Barta's bound for the XXZ model on an open chain of 9

For 9 spins 1/2, H = Σ (SᵢˣSⱼˣ + SᵢʸSⱼʸ + 2 SᵢᶻSⱼᶻ) over 8 bonds: 1–2, 2–3, 3–4, 4–5, 5–6, 6–7, 7–8, 8–9. Bound the lowest energy E with total Sᶻ = 1/2, and the step from E to the lowest energy with Sᶻ = 3/2.

Bounds are rounded outwards (lower ones down, upper ones up) unless marked “about”, and the stars' minima are rounded down. Errors and the step's range come from the printed bounds.

Rotating the sublattice {2,4,6,8} by π about z (Marshall) makes every exchange element −1/2, so E ≥ min Hψ/ψ for any ψ > 0 on the 126 configurations with 4 spins down. If a counts antiparallel bonds, ψ = 1 has Hψ/ψ = 4 − 1.5a. As a is at most 8 and averages 8×2×4×5/(9×8) = 40/9, −8 ≤ E ≤ −2.666.

Take ψ = tᵃ with t = 1.72. Exchanging an antiparallel bond's spins adds −½t^(the change in a) to the diagonal energy. The worst configuration at each a:
a | configurations | down spins of the worst | Hψ/ψ
8 | 1 | {2,4,6,8} | −4 − ½(2t⁻¹ + 6t⁻²) ≥ −5.596
7 | 8 | {1,4,6,8} | −3 − ½(t + 1 + t⁻¹ + 4t⁻²) ≥ −5.327
6 | 18 | {2,3,6,8} | −2 − ½(t² + t + 1 + t⁻¹ + 2t⁻²) ≥ −5.468
5 | 36 | {1,4,5,8} | −1 − ½(2t² + t + 1 + t⁻¹) ≥ −5.610
4 | 30 | {2,3,6,7} | −½(3t² + t) ≥ −5.298
3 | 24 | {1,2,5,6} | 1 − ½(3t²) ≥ −3.438
2 | 7 | {3,4,5,6} | 2 − ½(2t²) ≥ −0.959
1 | 2 | {1,2,3,4} | 3 − ½(t²) ≥ 1.520
So E ≥ −5.610. Raising t worsens the row a = 5, and lowering it a = 8. Numerically, those values of a hold 5.3% and 46% of the true state's weight.

For comparison, a star of d bonds with Sᶻ = m has its lowest level at −Δ/4 − ½√((d+1)²/4 + (Δ² − 1)m²) if |m| ≤ (d − 1)/2, where Δ = 2 is the zz coupling. Its polarized states, at Δd/4, lie higher. H is the sum of the stars of 2 bonds around {2,4,6,8}, with the minima −0.5 − ½√(1.5² + 3×0.5²), so E ≥ −4×1.367 = −5.468.

The eigenvector certifies −5.14010 ≤ E ≤ −5.14009. Barta's and Rayleigh's bounds, each optimized, with parameters counted after symmetry and errors relative to that upper end:
  tᵃ (1 parameter): −5.600 (8.9%) and −4.884 (5.0%)
  a factor per bond and site (8 parameters): −5.280 (2.7%) and −5.056 (1.6%)
  + pairs at distance 2 (12 parameters): −5.252 (2.2%) and −5.117 (0.45%)
  + all pairs (19 parameters): −5.169 (0.56%) and −5.1390 (0.021%)
Rayleigh's best t is about 2.289, and at its unrounded value Barta's bound is about −9.0.

With 3 spins down, such functions give [−3.835, −3.81915]. So by them alone the step lies between −3.835 + 5.139 = 1.304 and −3.81915 + 5.169 = 1.34985. That sector's eigenvector certifies [−3.81929, −3.81928], and the two eigenvectors narrow the difference to [1.3208, 1.32082].